Weighted clusters for a compass–Heisenberg-type model on the rhombus-decorated tungsten carbide net, K = (1, 1), J = 0.5

Spins 1/2 with Pauli matrices σ = (X, Y, Z) sit on the infinite tungsten carbide net with every bond replaced by two paths of two bonds. Its 3D cell has 14 sites (A1, A2, B1 to B12), and B7(0,−1,1) is B7 shifted by (0,−1,1) cells. Each cell's 24 bonds form two symmetry classes:
class 1, K₁ = 1: x-bonds A1–B1, A1–B2, A1–B3, A1–B4, A1–B10, A1–B11, A2–B5, A2–B6, A2–B7(0,−1,1), A2–B8(1,0,0), A2–B9, A2–B12(1,0,1) (making six-arm stars)
class 2, K₂ = 1: y-bonds A1–B5(0,0,−1), A1–B6(0,1,0), A1–B7, A1–B8, A1–B9, A1–B12; z-bonds A2–B1, A2–B2(1,0,0), A2–B3(0,−1,0), A2–B4(0,0,1), A2–B10(0,−1,1), A2–B11(1,0,1) (making six-arm stars)
H = Σ K σᵞᵢσᵞⱼ + J Σ σᵢ·σⱼ counts each bond once, with J = 0.5. Here γ is the bond's own axis. Bound the ground-state energy per site, e.

Bounds are rounded outwards (lower ones down, upper ones up). Gaps and percentages come from the printed numbers.

Let k₁, k₂ be the means of ⟨σᵞσᵞ⟩ over each class and c₁, c₂ those of ⟨σ·σ⟩ over each class. Then e = (6/7)k₁ + (6/7)k₂ + (3/7)c₁ + (3/7)c₂. A symmetry that permutes the bonds' axes permutes X, Y and Z with them, by a rotation that includes time reversal if the permutation is odd. One bond is diagonal in Bell states, with levels −2.5, −0.5, 1.5, 1.5. Term by term, e ≥ −(12/7) × 2.5 > −4.2858.

Any state bounds e from above. These repeat a unit along the given cell vectors, perhaps with commuting or disjoint gates on top, so that interval arithmetic can evaluate them on the infinite lattice.
optimized unit | repeated by | e ≤
14 unentangled spins | (1,0,0) (0,1,0) (0,0,1) | −1.7142
14 spins with 24 commuting gates exp(−iθSᶻSᶻ), one a bond, in local axes | (1,0,0) (0,1,0) (0,0,1) | −1.8774
two 14-site clusters | (1,2,0) (1,0,0) (0,0,1) | −1.8225
two 14-site clusters joined by four 4-site gates | (1,2,0) (1,0,0) (0,0,1) | −1.8577

For Anderson's cluster bound, spread one cell's total couplings, 12 for k₁, 12 for k₂, 6 for c₁ and 6 for c₂, over the matching terms in a cluster, to make an operator W. Averaged over its symmetry copies, ⟨W⟩ = 14e in the ground state, so e ≥ λ/14 for its lowest eigenvalue λ. The weights can be tuned, and other terms added with weights that cancel over equivalent places, since neither changes that average. These are six of 50 clusters tried with tuned weights, each the best trade-off of bound and simplicity in its size range, except V, picked as a weaker contrast:
I, A1 with four of its twelve neighbours: A1, B2, B3, B7, B12
II, a class-1 bond with five of its twelve neighbours: A1, B1, A2, B9, B5(0,0,−1), B10, B11
III, a class-1 bond with seven of its twelve neighbours: A1, B1, A2, B9, B5(0,0,−1), B10, B11, B8, B6(0,1,0)
IV, a class-1 bond with nine of its twelve neighbours: A1, B1, A2, B9, B5(0,0,−1), B2, B3, B10, B11, B8, B6(0,1,0)
V, an octagon with two of its 36 neighbours and one further site: A1, B1, A2, B4(0,0,1), A1(0,0,1), B10(0,0,1), A2(0,1,0), B3, B8, B12(0,0,1), A2(−1,0,0)
VI, a class-1 bond with eleven of its twelve neighbours: A1, B1, A2, B9, B5(0,0,−1), B2, B3, B10, B11, B8, B6(0,1,0), B7, B12

The table has certified lower bounds on e, with the number of free weights in brackets. The gap is from a row's best bound to the best trial state's energy, relative to that energy's magnitude, 1.8774.
cluster | sites | bonds by class | equal weights | tuned weights | added pair terms | added four-site terms | gap | seconds
I | 5 | 2+2 | −2.3483 | none free | none free | none free | 25% | <0.1
II | 7 | 4+3 | −2.3511 | −2.2034 (8) | −2.1873 (18) | −2.1864 (26) | 16% | 0.7
III | 9 | 4+5 | −2.2068 | −2.0512 (10) | −2.0209 (34) | not run | 7.6% | 1
IV | 11 | 6+5 | −2.1390 | −2.0044 (12) | −1.9714 (59) | not run | 5.0% | 32
V | 11 | 6+6 | −2.4918 | −2.4208 (4) | −2.4042 (18) | not run | 28% | 2
VI | 13 | 6+7 | −2.0876 | −1.9565 (14) | not run | not run | 4.2% | 17
On VI, tuned weights close 62% of the gap from −2.0876. The 9 sites of III beat the 11 of V by 0.3833.

Number the sites of VI from 1 to 13. Each row's terms share its weight evenly.
for | terms | equal weight | mean in a ground state of that W | tuned weight
k₁ | 1–2 | 2 | −0.527 | 4.9
k₁ | 1–6, 1–7 | 4 | −0.619 | 2.47
k₁ | 1–8, 1–9 | 4 | −0.619 | 2.47
k₁ | 3–4 | 2 | −0.745 | 2.16
k₂ | 1–4 | 12/7 | −0.435 | 3.19
k₂ | 1–5 | 12/7 | −0.639 | 1.11
k₂ | 1–10, 1–11 | 24/7 | −0.639 | 2.22
k₂ | 1–12, 1–13 | 24/7 | −0.639 | 2.21
k₂ | 2–3 | 12/7 | −0.548 | 3.27
c₁ | 1–2 | 1 | −0.989 | 1.47
c₁ | 1–6, 1–7 | 2 | −1.142 | 2.24
c₁ | 1–8, 1–9 | 2 | −1.142 | 2.25
c₁ | 3–4 | 1 | −2.022 | 0.04
c₂ | 1–4 | 6/7 | −0.942 | 1.09
c₂ | 1–5 | 6/7 | −1.077 | 1.06
c₂ | 1–10, 1–11 | 12/7 | −1.077 | 2.11
c₂ | 1–12, 1–13 | 12/7 | −1.077 | 2.11
c₂ | 2–3 | 6/7 | −1.825 | −0.37
Equal weights let c₁ be −2.022 on 3–4 but −0.989 on the equivalent 1–2. Tuning gives these two terms the weights 0.040 and 1.5, and both means become −1.126 in a mixture of the tuned W's lowest states. With these rounded weights, interval Cholesky factorization proves W ≥ −27.3958, so e ≥ −1.9569. The table's −1.9565 comes from a separate certificate, with the weights tuned to seven decimals.

The best lower bound is the table's entry for VI with tuned weights, whose certificate isn't printed. So −1.9565 ≤ e ≤ −1.8774, which is 0.1632 to 0.2423 below the unentangled state's −1.7142. Diagonalizing 14 sites with periods (1,0,0) (0,1,0) (0,0,1) gives an uncertified −1.8934.
uncertified mean | optimum of cluster VI | best trial state | difference × coefficient in e
k₁ | −0.6857 | −0.9094 | −0.1917
k₂ | −0.4668 | −0.1423 | 0.2781
c₁ | −1.1253 | −1.0711 | 0.0232
c₂ | −1.1348 | −1.2061 | −0.0306
The last column adds up to 0.0790, which differs from cluster VI's gap of 0.0791 owing to rounding.

Retuning cluster IV, without added terms, at other values of J gives these bounds, beside its uncertified means:
J | e ≥ | k₁ | k₂ | c₁ | c₂
−0.1 | −1.0202 | −0.66 | −0.57 | −0.38 | −0.03
0.1 | −1.2318 | −0.66 | −0.58 | −0.90 | −1.06
0.3 | −1.6044 | −0.70 | −0.49 | −1.05 | −1.24
0.7 | −2.4126 | −0.72 | −0.42 | −1.11 | −1.29
0.9 | −2.8246 | −0.72 | −0.40 | −1.12 | −1.29
1.3 | −3.6538 | −0.73 | −0.38 | −1.13 | −1.29
Used as a trial state at another J, the original ground state has energy e + ((6/7)c₁ + (6/7)c₂)(J − 0.5), which can't be below that row's bound. Since e ≤ −1.8774, J = 1.3 gives (6/7)c₁ + (6/7)c₂ ≥ (−3.6538 + 1.8774)/0.8 ≥ −2.221 and J = 0.1 gives (6/7)c₁ + (6/7)c₂ ≤ (−1.2318 + 1.8774)/(−0.4) ≤ −1.614.